Ground-state conditions on ⟨X⟩ for the transverse-field Ising antiferromagnet on the hexagonal pyrochlore lattice, J = (1, 1), h = 2.5

Spins 1/2 with Pauli matrices X, Y, Z sit on the infinite hexagonal pyrochlore lattice (corner-sharing tetrahedra on the sites of hexagonal diamond). Its 3D cell has eight sites (A1 to A6, B1, B2), and A2(1,1,0) is A2 shifted by (1,1,0) cells. Each cell's 24 bonds form two symmetry classes:
class 1, J₁ = 1: A1–A2, A1–A2(1,1,0), A1–A3, A1–A3(1,0,0), A2–A3, A2–A3(0,−1,0), A4–A5, A4–A5(0,1,0), A4–A6, A4–A6(1,1,0), A5–A6, A5–A6(1,0,0) (making sheets)
class 2, J₂ = 1: A1–B1(1,0,0), A1–B2, A2–B1(0,−1,0), A2–B2, A3–B1, A3–B2, A4–B1, A4–B2(0,1,1), A5–B1, A5–B2(0,0,1), A6–B1, A6–B2(−1,0,1) (making a connected net)
H = Σ J ZᵢZⱼ − h Σ Xᵢ counts each bond once, with h = 2.5. Bound x(B), the mean of ⟨X⟩ over the B sites, from both sides, for every periodic state that has the least energy per site, e.

Bounds and ranges are rounded outwards (lower ends down, upper ends up). Widths and percentages come from the printed numbers.

Let z₁, z₂ be the means of ⟨ZZ⟩ over each class and x(A), x(B) those of ⟨X⟩ over each letter's sites. Then e = 1.5 z₁ + 1.5 z₂ − 1.875 x(A) − 0.625 x(B). A ground state is stationary, ⟨[H, O]⟩ = 0 for any local O. It is also stable, ⟨P†[H, P]⟩ ≥ 0, as no local operator P can lower its energy (Bratteli–Kishimoto–Robinson). Both conditions are linear in the state, so they survive averaging over symmetries.

Call B1 site 0 and its neighbours A3, A4, A5, A6, A1(−1,0,0), A2(0,1,0) sites 1 to 6. Then
  [H, Z₀]/2i = 2.5 Y₀
  [H, Y₀]/2i = −2.5 Z₀ − X₀Z₁ − X₀Z₂ − X₀Z₃ − X₀Z₄ − X₀Z₅ − X₀Z₆
For P = aZ₀ + ibY₀, stability reads a²(2.5 x(B)) + 2ab(2.5) + b²(2.5 x(B) − 6z₂) ≥ 0 for all real a and b. So x(B) > 0 and, since |⟨ZZ⟩| ≤ 1, the determinant gives 2.5 x(B)² + 6x(B) ≥ 2.5. That alone proves x(B) ≥ 0.362.
Stationarity of Y₀Z₁, with equivalent strings merged, is
  −x(B) + 2.5 ⟨Y₀Y₁⟩ − 2.5 z₂ − 2⟨X₀Z₁Z₂⟩ − ⟨X₀Z₁Z₃⟩ − 2⟨X₀Z₁Z₅⟩ = 0.

Any state bounds e from above. These repeat a unit along the given cell vectors, perhaps with commuting or disjoint gates on top, so that interval arithmetic can evaluate them on the infinite lattice.
optimized unit | repeated by | e ≤
eight unentangled spins | (1,0,0) (0,1,0) (0,0,1) | −2.5 + 10⁻⁶
eight spins with 24 commuting gates exp(−iθSᶻSᶻ), one a bond, in local axes | (1,0,0) (0,1,0) (0,0,1) | −2.7051
one 16-site cluster | (1,2,0) (1,1,−1) (1,0,0) | −2.6381
one 16-site and one 8-site cluster joined by six 4-site gates | (2,1,0) (1,2,0) (0,0,1) | −2.7097

The matrix ⟨P†Q⟩ over any list of operators is positive semidefinite in every state. A ground state averaged over symmetries keeps its energy, so entries can be equated under translations and 24 point operations, and many vanish or coincide by spin symmetries and time reversal. Optimizing over the remaining entries, or moments, is a semidefinite program, whose dual certificate is verified in interval arithmetic. Lists are centred on A1 and B1, with 1 included, and reach is the sum of an operator's sites' distances from the centre, in bonds. This positivity uses X, Y, Z to reach 2 (75+75); H's own bond strings to reach 4 (48+48); other Pauli strings on bonds to reach 2 (96+96). Stability uses X, Y, Z to reach 1 (21+21); bond strings to reach 1 (54+54). The equations come from those short products O of two listed operators whose commutator needs no new moment. Each row minimizes and maximizes x(B), and also e where no trial energy is assumed.
row | constraints | moments | equations | x(B) | width, of the possible 2 | e | seconds for x(B)
1 | positivity, and e at most the unentangled state's | 1062 | 0 | 0.485 to 1.000 | 26% | ≥ −2.7187 | 2
2 | positivity, and e at most the best trial state's | 1062 | 0 | 0.886 to 0.970 | 4.2% | ≥ −2.7187 | 2
3 | positivity and stationarity, with no trial state | 1062 | 17 | −1.000 to 1.000 | 100% | −2.7187 to 3.5329 | 1
4 | row 3, and stability for P on one site | 1062 | 17 | 0.779 to 0.958 | 9.0% | −2.7187 to −2.5109 | 2
5 | row 3, and stability for sums of one-site operators | 1062 | 17 | 0.877 to 0.950 | 3.7% | −2.7187 to −2.6598 | 2
6 | row 5, with bond strings in those sums | 1122 | 38 | 0.923 to 0.946 | 1.2% | −2.7187 to −2.7062 | 3
7 | row 6 without stationarity | 1122 | 0 | 0.914 to 0.948 | 1.7% | −2.7187 to −2.7054 | 3
8 | row 6, and e at most the best trial state's | 1122 | 38 | 0.923 to 0.946 | 1.2% | ≥ −2.7187 | 4
9 | row 8 with longer lists | 3198 | 50 | 0.928 to 0.942 | 0.70% | ≥ −2.7181 | 33

Row 9 takes products of spins two steps apart to reach 2 (243+243) for positivity. The trial energy alone (row 2) leaves a window of 0.084, stability and stationarity alone (row 6) leave 0.023, and together (row 8) they leave 0.023. With no wavefunction at all, the conditions prove e ≤ −2.7062, which beats the unentangled state but not the best one.

The rows' certificates aren't printed. Row 9 gives the best lower bound on e, and a trial state the best upper one. So −2.7181 ≤ e ≤ −2.7097, which is 0.2097 to 0.2181 below the unentangled state's −2.5.
The result is 0.928 ≤ x(B) ≤ 0.942, from row 9. The unentangled state has 1.000, which is ruled out, and the best trial state has 0.942. Row 8 also bounds other symmetry-averaged means:
mean | proved range
z₁ | −0.134 to −0.112
z₂ | −0.136 to −0.113
x(A) | 0.929 to 0.944
ZZ on A1–A6(1,0,0) (2 steps apart) | −0.051 to 0.087
ZZ on A1–B1 (2 steps apart) | −0.012 to 0.052
ZZ on A1–A5 (3 steps apart) | −0.058 to 0.047

At other fields, row 6 needs no trial state to give:
h | x(B) | e | width of e's range, relative to its lower end
1 | 0.512 to 0.890 | −1.4052 to −1.2892 | 8.3%
1.5 | 0.772 to 0.911 | −1.8134 to −1.7641 | 2.7%
2 | 0.879 to 0.931 | −2.2572 to −2.2342 | 1.0%
3 | 0.945 to 0.957 | −3.1904 to −3.1829 | 0.24%
3.5 | 0.959 to 0.965 | −3.6687 to −3.6639 | 0.13%
4.5 | 0.973 to 0.976 | −4.6375 to −4.6352 | 0.050%